The ⁵D terms of g¹⁴ with Coulomb repulsion on a sphere: a test of Hund's second rule by pair counting

14 electrons occupy the 18 states of one l = 4 shell, without spin–orbit coupling. With n_λ the number of pairs of orbital angular momentum λ,
H = 100 n₀ + 17 n₁ + 20 n₂ − 7 n₃ − n₄ − 17 n₅ − 6 n₆ − 18 n₇ + 20 n₈,
scaled and rounded from Coulomb repulsion on a sphere's surface, less its monopole part. Bound E, the lowest of the two ⁵D terms, and compare it with the term that Hund's rules pick.

Bounds are rounded outwards (lower ones down, upper ones up), the certificate's collected terms down, and the distance to Hund's term up. Gaps and percentages come from the printed numbers.

Hund's term ⁵N occurs once and contains the determinant with m = 4, …, −4 up and m = 4, 3, 2, 1, 0 down. That has n₀ = 5/9, n₁ = 5, n₂ = 25/9, n₃ ≈ 12.17, n₄ = 5, n₅ ≈ 20.02, n₆ = 65/9, n₇ ≈ 28.81 and n₈ = 85/9, so, from the unrounded numbers, E(⁵N) ≈ −607.43.

Minimizing ⟨H⟩ over mean n_λ ≥ 0, under conditions that every state obeys, bounds E from below. Of the 91 pairs, spin 2 makes Y = n₁ + n₃ + n₅ + n₇ = S(S + 1)/2 + 3·14·12/8 = 66 triplets. L = 2 fixes X = 2 n₁ + 6 n₂ + 12 n₃ + 20 n₄ + 30 n₅ + 42 n₆ + 56 n₇ + 72 n₈ at 6 + 14·12·20 = 3366. So E ≥ −1285.0, at n₅ = 690/13, n₆ = 25 and n₇ = 168/13. The squares of the charge and spin multipoles of rank k ≤ 8 can't be negative: G_k = 14 + 2 Σ R_k n_λ ≥ 0 and G′_k = 42 + 2 (Σ_(λ odd) − 3 Σ_(λ even)) R_k n_λ ≥ 0, with the 6j symbol R_k = 9(−1)^λ{4 4 λ; 4 4 k}. The four holes form pairs too. In a channel of w = 2λ + 1 (singlet) or 3(2λ + 1) (triplet) states, reordering the operators counts h_λ = n_λ + w(1 − 2·14/18) ≥ 0 of them, so n₀ ≥ 5/9, n₁ ≥ 5, n₂ ≥ 25/9, n₃ ≥ 35/3, n₄ ≥ 5, n₅ ≥ 55/3, n₆ ≥ 65/9, n₇ ≥ 25 and n₈ ≥ 85/9. With v particles unpaired (the seniority), the quasi-spin Casimir gives n₀ = (14 − v)(6 − v)/36. Only v = 4 occurs here, so n₀ = 5/9.

Each step imposes the violated condition that raises the bound most. Only the closest runners-up are named, and bounds come from the unrounded minima.
1. G₂ = 14 + (1540 n₀ + 1309 n₁ + 883 n₂ + 334 n₃ − 230 n₄ − 665 n₅ − 791 n₆ − 392 n₇ + 784 n₈)/770 is −64.1 there. Imposing G₂ ≥ 0 gives E ≥ −875.7, at n₃ ≈ 23.38, n₄ ≈ 21.18, n₇ ≈ 42.62 and n₈ ≈ 3.82. In its place, n₈ ≥ 85/9 would give −1028.5, n₁ ≥ 5 would give −1120.4 and G′₆ (which was −36) would give −1121.5.
2. G₄ = 14 + (2002 n₀ + 1001 n₁ − 299 n₂ − 949 n₃ − 467 n₄ + 581 n₅ + 721 n₆ − 784 n₇ + 196 n₈)/1001 is −50.7 there. Imposing G₄ ≥ 0 gives E ≥ −690.0, at n₁ ≈ 12.79, n₃ = 536/33, n₆ ≈ 24.16, n₇ ≈ 36.97 and n₈ ≈ 0.840. In its place, n₅ ≥ 55/3 would give −742.8, n₈ ≥ 85/9 would give −767.0 and G′₇ (which was −32) would give −794.7.
3. Imposing n₀ ≥ 5/9 gives E ≥ −655.7, at n₀ = 5/9, n₁ ≈ 12.31, n₃ = 242/15, n₆ ≈ 23.86, n₇ ≈ 37.56 and n₈ = 33/56. In its place, n₅ ≥ 55/3 would give −668.2.
4. Imposing n₅ ≥ 55/3 gives E ≥ −634.0, at n₀ = 5/9, n₁ ≈ 2.09, n₃ = 124/5, n₅ = 55/3, n₆ ≈ 13.64, n₇ ≈ 20.78 and n₈ = 605/56. In its place, n₈ ≥ 85/9 would give −636.8.
5. Imposing n₂ ≥ 25/9 gives E ≥ −629.5, at n₀ = 5/9, n₁ ≈ 2.78, n₂ = 25/9, n₃ = 718/35, n₅ = 55/3, n₆ ≈ 12.58, n₇ ≈ 24.38 and n₈ ≈ 9.09. In its place, G₈ (which was −1.8) would give −632.0.
6. Imposing n₄ ≥ 5 gives E ≥ −628.5, at n₀ = 5/9, n₁ ≈ 5.11, n₂ = 25/9, n₃ = 71/5, n₄ = 5, n₅ = 55/3, n₆ ≈ 8.97, n₇ ≈ 28.36 and n₈ ≈ 7.69. In its place, n₁ ≥ 5 would give −628.5.
7. Imposing n₈ ≥ 85/9 gives E ≥ −624.7, at n₀ = 5/9, n₁ = 121/36, n₂ = 25/9, n₃ = 847/54, n₄ = 5, n₅ ≈ 21.48, n₆ = 65/9, n₇ ≈ 25.48 and n₈ = 85/9.
8. Imposing n₁ ≥ 5 gives E ≥ −614.7, at n₀ = 5/9, n₁ = 5, n₂ = 25/9, n₃ ≈ 7.74, n₄ = 110/9, n₅ ≈ 25.40, n₇ ≈ 27.86 and n₈ = 85/9. In its place, G₇ (which was −2.6) would give −623.5.
9. Imposing n₆ ≥ 65/9 gives E ≥ −599.9, at n₀ = 5/9, n₁ = 5, n₂ = 25/9, n₃ ≈ 12.56, n₄ = 5, n₅ ≈ 23.37, n₆ = 65/9, n₇ ≈ 25.08 and n₈ = 85/9. In its place, G₅ (which was −14) would give −601.4.
Now all 25 hold. For a certificate, subtract the conditions with rounded multipliers, collect terms, and give all 91 pairs the lowest coefficient:
H ≥ H − 6.033 G₂ − 84.72 h₀ − 10.59 h₂ − 19.33 h₈ − 15.15 h₁ − 2.051 h₆ + 11.38 (Y − 66) + 0.1207 (X − 3366)
≥ −892.211 + 3.214 n₀ + 3.215 n₁ + 3.215 n₂ + 3.211 n₃ + 3.216 n₄ + 3.211 n₅ + 3.215 n₆ + 3.210 n₇ + 3.217 n₈
≥ −892.211 + 91·3.210 ≥ −600.2. The unrounded certificate, which isn't printed, proves the stronger −599.9.

The best ⁵D vector in 11 determinants, with n_λ ≈ 0.56, 5.17, 2.78, 13.34, 5.00, 21.70, 7.22, 25.80, 9.44, gives E ≤ −587.0. Its excess of 13.2 over −600.2 comes from the certificate's terms (multiplier times value in the unrounded state), led by 6.033·1.70 for G₂ (78%) and 15.15·0.168 for h₁ (19%). The linear program (5 ms) leaves a gap of 63% of 20.5, that vector's distance to ⁵N. For O cubic in the fermion operators, O†O + OO† ≥ 0 has no three-body part. These T1 and T2 conditions (0.1 s) raise the bound to −594.2 (gap 35%).
So 13.2 ≤ E − E(⁵N) ≤ 20.5, with the lower bound from the run with T1 and T2, whose own certificate isn't printed. The ⁵D terms obey Hund's second rule, as is proved from step 9 on.

Lower and upper bounds on the lowest term of each of these types, measured from ⁵N:
term | how many | linear program | + T1, T2 | at most
⁵S | 1 | 9.8 | 14.5 | 49.6
⁵D | 2 | 7.5 | 13.2 | 20.5
⁵F | 1 | 6.8 | 12.3 | 39.9
⁵G | 2 | 5.8 | 11.0 | 16.6
⁵H | 1 | 4.6 | 9.4 | 34.2
⁵I | 2 | 3.2 | 7.6 | 23.4
⁵K | 1 | 1.5 | 5.6 | 12.6
⁵L | 1 | −0.5 | 3.3 | 24.6